Which of P, Q, G, T1 and T2 are needed: two C–H σ bonds and one unpaired electron of CH₂=CHCH₂···CH₃···H with C1 2.72 Å from C5 and 1.17 Å from H13

The reacting complex CH₂=CHCH₂···CH₃···H, with C1 2.72 Å from C5 and 1.17 Å from H13, in a straight line. Bond lengths in Å: C1–H2 1.08. We keep 5 electrons in 5 delocalized ROHF/6-31G orbitals of the doublet, named by their main parts, and freeze the other 28. Filled in the mean field: 1 = σ(C1–H13) + σ(C1–H2), 2 = σ(C1–H13) − σ(C1–H2). Half filled: 3 = sp(C5). Empty: 4 = σ*(C1–H13), 5 = σ*(C1–H2).

H = Σ h_pq E_pq + ½ Σ (pq|rs)(E_pq E_rs − δ_qr E_ps), where E_pq = a_p†a_q + b_p†b_q, and a and b annihilate up and down electrons. Our bounds are for this finite model, defined by these rounded integrals, with h_pq = h_qp, (pq|rs) = (qp|rs) = (rs|pq) and all others zero. Repulsion integrals under 8 were replaced by their mean field. All energies are in millihartree.
h11 = −2416, h22 = −2112, h33 = −1184, h44 = −1468, h55 = −1457, h12 = 35, h13 = 10, h14 = −141, h15 = −158, h23 = −39, h24 = −135, h25 = 38, h34 = 59, h35 = 2, h45 = −26
(11|11) = 603, (11|22) = 504, (11|33) = 196, (11|44) = 498, (11|55) = 564, (22|22) = 508, (22|33) = 201, (22|44) = 520, (22|55) = 473, (33|33) = 552, (33|44) = 186, (33|55) = 214, (44|44) = 615, (44|55) = 420, (55|55) = 635
(12|12) = 122, (14|14) = 65, (15|15) = 105, (24|24) = 113, (25|25) = 70, (45|45) = 21
(11|12) = −32, (11|13) = −8, (11|14) = 63, (11|15) = 49, (11|23) = 28, (11|24) = 33, (11|25) = 11, (11|34) = −13, (11|45) = 20, (22|12) = 23, (22|14) = 15, (22|15) = 39, (22|23) = 27, (22|24) = 19, (22|25) = −25, (22|34) = −16, (33|12) = −26, (33|23) = −30, (33|24) = 30, (33|34) = 34, (33|45) = −8, (44|12) = 94, (44|13) = 8, (44|15) = 82, (44|23) = 32, (44|24) = −14, (44|25) = −52, (44|34) = −24, (44|45) = 10, (55|12) = −106, (55|13) = −15, (55|14) = 66, (55|23) = 20, (55|24) = 77, (55|25) = 32
(12|13) = 14, (12|14) = −21, (12|15) = 36, (12|24) = −47, (12|25) = −30, (12|34) = −10, (12|45) = 14, (13|24) = −8, (14|15) = 29, (14|24) = 64, (14|45) = 10, (15|24) = 27, (15|25) = −67, (15|35) = −8, (15|45) = 11, (24|25) = −22, (24|34) = 13, (24|45) = −18, (25|45) = 12

We want the energy E of the lowest doublet to within 1. In which order should the standard conditions be added, and which make others redundant? The variational 2-RDM (two-electron reduced density matrix) lower bound, or bootstrap, is a semidefinite program. Its unknowns are the one- and two-body moments (expectation values), and it minimizes ⟨H⟩ under conditions that the true state meets. The moments that it finds, the minimizer, need not be those of any state. They can be taken real, and averaged over spin rotations. For an open shell, averaging over rotations makes the program smaller but the bound weaker. They obey the sum rules ⟨N⟩ = 5, ⟨E_pq N⟩ = 5⟨E_pq⟩ and ⟨S²⟩ = ¾. The usual conditions are ⟨O†O⟩ ≥ 0 for every O that removes two electrons (the P condition), adds two (Q) or moves one (G), and each splits into a singlet and a triplet block by the spin of O. We start with Q alone. We leave aside doublet T2, which is by far the largest block. At each step we try several further conditions, and keep the cheapest that meets the target, or else the cheapest that gains at least nine tenths as much as the best.

For orbital 1, say, α1 = a1†a1, β1 = b1†b1, α1′ = 1 − α1, n1 = E11, m1 = 2 − n1, q1 = n1 − 1, S1 is its spin, and z1, s1 and d1 project on zero, single and double occupation. A configuration lists the number of electrons in each orbital. The upper bound comes from a truncated configuration-interaction (CI) trial state, here CI in the configurations 22100, 20120, 11120, 11102, 02102, 20102, 02120, 02111, 11111, 20111, 21020 and 00122, at −6596.719. Its main configurations, with their weights rounded down, are 22100 97.9%, 20120 0.60%, 11120 0.36%, 11102 0.33%, 02102 0.29%, 20102 0.18%. We build several such states with the help of full CI, which is affordable here, and pick one with a small error. Full CI also guides the search, by showing how much is left to gain. Numbers are computed in floating point unless they are called proved. Proved bounds are rounded outwards. Unproved energies and gains can be off by 1 in their last digit, as we round them so that they add up. Working uses the printed numbers, an expectation value given without working uses the unrounded moments, and a 0 may be a small number rounded.

Step 1. Q alone gives −7627.042, which leaves a gap of 1030.323. We show a few of the moments, rounded, in units of 10⁻³. We mostly pick ones that differ a lot from the trial state's, or that a test below depends on.
moment | meaning | trial state | minimizer
d4 | σ*(C1–H13) doubly occupied | 11 | −1399
d5 | σ*(C1–H2) doubly occupied | 8 | −1400
q3 | excess electrons in sp(C5) | 0 | 998
n4n5 | electrons in σ*(C1–H13) times electrons in σ*(C1–H2) | 2 | 3637
S4·S5 | spin correlation of σ*(C1–H13) and σ*(C1–H2) | −1 | −1225
E42 | an electron from orbital 2 to σ*(C1–H13) | 0 | 331
E51 | an electron from orbital 1 to σ*(C1–H2) | 0 | 319
Against the trial state, the minimizer changes the terms of H that move no electrons by −636.67. Among the others, it saves most on moving an electron from orbital 1 to σ*(C1–H2) (−111.97), then an electron from orbital 2 to σ*(C1–H13) (−98.51), then an electron from orbital 2 to σ*(C1–H2) (−89.70).

To find the numbered tests, we scan thousands of simple inequalities at the minimizer, and pick a few that it breaks, favouring short ones with a large estimated gain.

(1) This tests the spins and occupations of σ*(C1–H13) and σ*(C1–H2) with the G operators u = a5†a4 and v = b5†b4.
⟨u†u⟩ = ⟨α4α5′⟩ = ⟨½ n4 − ¼ n4n5 − ⅓ S4·S5⟩ = ½(−410) − ¼(3637) − ⅓(−1225) ≈ −706, which is already impossible
⟨v†v⟩ = ⟨β4β5′⟩ = ⟨½ n4 − ¼ n4n5 − ⅓ S4·S5⟩ = ½(−410) − ¼(3637) − ⅓(−1225) ≈ −706, which is already impossible
⟨u†v⟩ = ⟨a4†b5†b4a5⟩ = ⟨−⅔ S4·S5⟩ = −⅔(−1225) ≈ 817
For O = u − v, ⟨O†O⟩ = −706 + (−706) − 2(817) = −3046, which is impossible. The trial state gives 22.1.

(2) An odd number of electrons in orbital 2 and σ*(C1–H2) leaves a net spin. With Y = m2 − 2 n4 + n5 − 1 and T = S2 + S5, Y + 2Tz is odd, so its square is at least 1, and averaging over rotations gives 3Y² + 4T² ≥ 3.
⟨Y²⟩ = ⟨1 − m2 + 8 n4 − n5 + 2 z2 + 8 d4 + 2 d5 − 4 m2n4 + 2 m2n5 − 4 n4n5⟩ = 1000 − 101 + 8(−410) − (−401) + 2(10) + 8(−1399) + 2(−1400) − 4(45) + 2(−13) − 4(3637) = −30706
⟨T²⟩ = ⟨¾ s2 + ¾ s5 + 2 S2·S5⟩ = ¾(81) + ¾(2399) + 2(−81) = 1698
⟨3Y² + 4T² − 3⟩ = 3(−30706) + 4(1698) − 3000 = −88326, which is impossible. The trial state gives 501.

Erdahl's T1 condition is ⟨O†O + OO†⟩ ≥ 0 for any sum O of products of three annihilators. The three-body terms cancel. T2 is like T1, but for products of a creator followed by two annihilators. Doublet or quartet limits O to that spin.
A condition's cost is its number of Lagrange multipliers: one for an equation or inequality, and r(r + 1)/2 for each spin block with r rows, which makes 1000 for P, Q and G. Its least eigenvalue is that of its matrix at the current minimizer, in the moments' units, with a row for each distinct product of operators. Its gain is the rise in the bound when we add it and solve again.
condition | cost | least eigenvalue | gain
singlet P | 120 | −1477 | 908.193
triplet P | 55 | −284 | 511.894
singlet G | 325 | −3702 | 1016.368
triplet G | 325 | −1728 | 953.222
doublet T1 | 820 | −1488 | 1015.168
quartet T1 | 55 | −288 | 528.257
quartet T2 | 1275 | −1731 | 1009.140
We keep singlet G, and the gap falls to 13.955.

Step 2.
moment | meaning | trial state | minimizer
z1 | orbital 1 empty | 5 | 11
z2 | orbital 2 empty | 8 | 20
S2·S4 | spin correlation of orbital 2 and σ*(C1–H13) | 0 | −7
E42² | a pair from orbital 2 to σ*(C1–H13) | −155 | −223
E51² | a pair from orbital 1 to σ*(C1–H2) | −109 | −155

(3) This tests the spins and occupations of orbitals 1 and 2 with the G operators u = b1†a1 and v = b2†a2.
⟨u†u⟩ = ⟨α1β1′⟩ = ⟨½ m1 − z1⟩ = ½(19) − 11 = −1.5, which is already impossible
⟨v†v⟩ = ⟨α2β2′⟩ = ⟨½ m2 − z2⟩ = ½(30) − 20 = −5, which is already impossible
⟨u†v⟩ = ⟨−a1†b2†b1a2⟩ = ⟨⅔ S1·S2⟩ = ⅔(−9) = −6
For O = u + v, ⟨O†O⟩ = −1.5 + (−5) + 2(−6) = −18.5, which is impossible. The trial state gives 0.3.

(4) This tests the spins and occupations of orbitals 1, 2 and 4 with the T2 operators u = b1†a1a4 and v = b2†a2a4, writing (u,v) for ⟨u†v + vu†⟩.
(u,u) = ⟨α1β1′α4 + α1′β1α4′⟩ = ⟨½ m1 − z1 + ⅔ S1·S4⟩ = ½(19) − 11 + ⅔(−1) ≈ −2.2, which is already impossible
(v,v) = ⟨α2β2′α4 + α2′β2α4′⟩ = ⟨½ m2 − z2 + ⅔ S2·S4⟩ = ½(30) − 20 + ⅔(−7) ≈ −9.7, which is already impossible
(u,v) = ⟨−a1†b2†b1a2⟩ = ⟨⅔ S1·S2⟩ = ⅔(−9) = −6
For O = u + v, (O,O) = −2.2 + (−9.7) + 2(−6) = −23.9, which is impossible. The trial state gives 0.2.

condition | cost | least eigenvalue | gain
singlet P | 120 | −24 | 5.765
triplet P | 55 | −2.3 | 1.009
triplet G | 325 | −24 | 10.413
doublet T1 | 820 | −25 | 12.436
quartet T1 | 55 | −6.2 | 3.067
quartet T2 | 1275 | −22 | 12.741
The last addition has cut the gain of triplet P from 511.894 to 1.009. We keep doublet T1, and the gap falls to 1.519.

Step 3. The unit is now 10⁻⁴.
moment | meaning | trial state | minimizer
d5 | σ*(C1–H2) doubly occupied | 82 | 40
z1 | orbital 1 empty | 47 | 64
S1·S5 | spin correlation of orbital 1 and σ*(C1–H2) | −3 | −20
E51² | a pair from orbital 1 to σ*(C1–H2) | −1086 | −1207
E41E51 | electrons from orbital 1 to σ*(C1–H13) and from orbital 1 to σ*(C1–H2) | −318 | −475

(5) This tests the spins and occupations of orbitals 1, 2 and 5 with the T2 operators u = b1†a1a5, v = b2†a2a5 and w = b2†a2a4.
(u,u) = ⟨α1β1′α5 + α1′β1α5′⟩ = ⟨½ m1 − z1 + ⅔ S1·S5⟩ = ½(178) − 64 + ⅔(−20) ≈ 11.7
(v,v) = ⟨α2β2′α5 + α2′β2α5′⟩ = ⟨½ m2 − z2 + ⅔ S2·S5⟩ = ½(243) − 87 + ⅔(−8) ≈ 29.2
(w,w) = ⟨α2β2′α4 + α2′β2α4′⟩ = ⟨½ m2 − z2 + ⅔ S2·S4⟩ = ½(243) − 87 + ⅔(−12) = 26.5
(u,v) = ⟨−a1†b2†b1a2⟩ = ⟨⅔ S1·S2⟩ = ⅔(−56) ≈ −37
(u,w) = 0
(v,w) = ⟨−a5†a4α2′ + a5†a4β2′⟩ = ⟨⅙ E54m2 − ⅓ E52E24⟩ = ⅙(−44) − ⅓(−50) ≈ 9.3
For O = 4u + 3v − w, (O,O) = 16(11.7) + 9(29.2) + 26.5 + 24(−37) − 8(0) − 6(9.3) ≈ −467, which is impossible. The trial state gives 43.

(6) The spin of orbital 1 can't pair fully with orbital 2 and σ*(C1–H2) at once. They have spin j ≤ 1, and its product with a spin ½ is at least −(j + 1)/2. So S1·(S2 + S5) ≥ −s1.
⟨s1 + S1·S2 + S1·S5⟩ = 51 + (−56) + (−20) = −25, which is impossible. The trial state gives 17.5.

condition | cost | least eigenvalue | gain
singlet P | 120 | −52 | 0.824
triplet P | 55 | −0.36 | 0.000
triplet G | 325 | −52 | 1.063
quartet T1 | 55 | −17 | 0.317
quartet T2 | 1275 | −25 | 0.738
We keep singlet P, and the gap falls to 0.695.

That meets the target. Have later blocks made earlier ones redundant? We try without each, as long as one of P, Q and G stays whole to keep the moments bounded.
without | cost saved | gap
singlet G | 325 | 3.199
doublet T1 | 820 | 8.190
singlet P | 120 | 1.519
The target needs each of these.

T2′ extends T2 by letting each of its two squares add its own single annihilators, on any of the same orbitals, to O.
We are left with singlet Q, triplet Q, singlet G, doublet T1 and singlet P, which cost 1440 and leave 0.695. For comparison, P, Q and G leave 2.058, and all nine blocks leave 0.361. Adding all of T2′ to those, at a cost of 10455, would leave 0.247.

For the member of the multiplet with Sz = S, which S₊ annihilates, instead of the average over rotations, P, Q and G alone would cost 2795 and leave an energy gap of 1.360.

For the conditions that we kept, the Lagrange multipliers write H as a constant plus terms with nonnegative expectation values (a sum-of-squares certificate, too long to print). Rounding them and the trial state, checking in exact arithmetic and rounding the result outwards proves −6597.414 ≤ E ≤ −6596.718.
Evaluating the certificate in the trial state shows where the remaining gap is, rounded so as to add up: 0.096 in singlet Q, 0.093 in singlet G, 0.370 in doublet T1 and 0.136 in singlet P. The other condition has under 0.001. Full CI gives −6596.954, so 0.235 of the gap is the trial state's own error.